The lowest energy per electron in the pair-hopping model on the chain of linked squares

Spin-½ electrons move on an infinite one-dimensional lattice with sites A, B, C and D in each cell. Each cell's bonds, with the far end's cell offset in brackets, are of two types:
  α (in squares): A–B, A–C, B–D, C–D, with t = 1, W = −2
  β (links): D–A(1), with t = 0.5, W = −0.5
Coordination numbers are 3 for A and D, and 2 for B and C.

  H = Σ_bonds [−t T_ij − W P_ij] + Σ_sites U d_i,

with T_ij = Σ_σ (c†_iσ c_jσ + h.c.), n_i = n_i↑ + n_i↓, d_i = n_i↑ n_i↓ and P_ij = c†_i↑ c†_i↓ c_j↓ c_j↑ + h.c. Here U = 2. What is the least x = x_c for which H + xN ≥ 0 at every electron number N? Then −x_c is the infimum of the energy per electron.

Bounds are rounded outwards (lower ones down, upper ones up), and Lanczos's values of Δ up. Percentages come from the printed bounds.

A lower bound on x_c. A pair of energy Δ shows that x_c ≥ −Δ/2. At wave number k the one-electron levels solve ε⁴ − 4.25ε² + (2 cos k)ε = 0. Apply c†_A↑ c†_A↓ + c†_D↑ c†_D↓, summed over the cells R with phase exp(ikR) at k = 0, to the empty lattice. Lanczos's recursion from this state has the diagonal elements 2.5, 64/21, 12664/23793, ≈−1.6668, ≈0.34228 and squared couplings 21, 1133/441, ≈6.0867, ≈2.5103. Numbers marked ≈ are rounded from exact fractions, which the later steps use. Two vectors give Δ = 233/84 − √(529/7056 + 21) ≤ −1.8169, and further ones −2.2707, −3.5409 and −3.8939.
A larger basis has every configuration, up to translation, that H reaches in a few steps from a pair within one site. With 134 of them, the lowest Δ is about −4.446 at k = 0, −4.435 at π/6, −4.402 at π/3, −4.347 at π/2, −4.274 at 2π/3, −4.187 at 5π/6 and −4.101 at π. At k = 0 the proved bounds are:
steps | configurations | x_c is at least
1 | 14 | 1.0000
2 | 26 | 1.6939
3 | 38 | 1.8445
4 | 48 | 2.0155
6 | 70 | 2.1302
9 | 102 | 2.1959
12 | 134 | 2.2231
One electron at k = 0 has energy at most −2.2655, so x_c ≥ 2.2655, which is better.

An upper bound. Spread the terms of one cell of H + xN over equivalent places in a cluster operator h, or in several (I, II, …). The whole is then a positive sum of symmetric copies of these, so if the empty state is lowest in each, it is an exact ground state. The table has the least x for which this was proved, with each type of term's total shared equally and with the shares optimized. In equal sharing, each of several clusters counts once for every symmetric copy that it has per cell. The equivalent sites are A ~ D and B ~ C. Sites are named by position, so B1 is site B of cell 1.
row | sites | bonds | equal weights | optimized | excess over 2.2655 | seconds
(a) | A0 B0; D0 A1 | 1α; 1β | 2.450 | 2.266 | 0.022% | <0.1
(b) | B0 D0 A1 | 1α 1β | 2.873 | 2.266 | 0.022% | <0.1
(c) | B0 C0 D0 A1 | 2α 1β | 2.873 | 2.266 | 0.022% | <0.1
(d) | A0 B0 C0 D0 A1 | 4α 1β | 2.509 | 2.266 | 0.022% | <0.1
(e) | A0 B0 C0 D0 A1 B1 | 5α 1β | 2.481 | 2.266 | 0.022% | 0.2
(f) | D0 A1 B1 C1 D1 A2 | 4α 2β | 2.873 | 2.266 | 0.022% | 0.1
(g) | A0 B0 C0 D0 A1 B1 C1 | 6α 1β | 2.429 | 2.266 | 0.022% | 0.4
(h) | A0 B0 C0 D0 A1 B1 C1 D1 | 8α 1β | 2.343 | 2.266 | 0.022% | 3

Row (a), with sites numbered from 1 as listed, has bonds α 12 in I and β 12 in II. At x = 2.27, take
  h on I = −4 T_12 + 8 P_12 + 2.667 d_1 + 4 d_2 + 3.537 n_1 + 4.54 n_2.
  h on II = −0.5 T_12 + 0.5 P_12 + 1.333(d_1 + d_2)/2 + 1.003(n_1 + n_2)/2.
With 1, 2, … electrons the lowest levels are all positive: about 0.007, 2.79, 11.28, 22.82 on I; 0.002, 0.43, 1.67, 3.34 on II. So x_c ≤ 2.27. The table's 2.266 has a separate certificate, not shown, with less rounded coefficients.

Once optimized, all rows tie, and equal weights reach only 2.343. Result: 2.2655 ≤ x_c ≤ 2.266. So no larger complex can lie more than 0.0005 per electron below the best of the trial states. The upper bound comes from the separate certificate for row (a).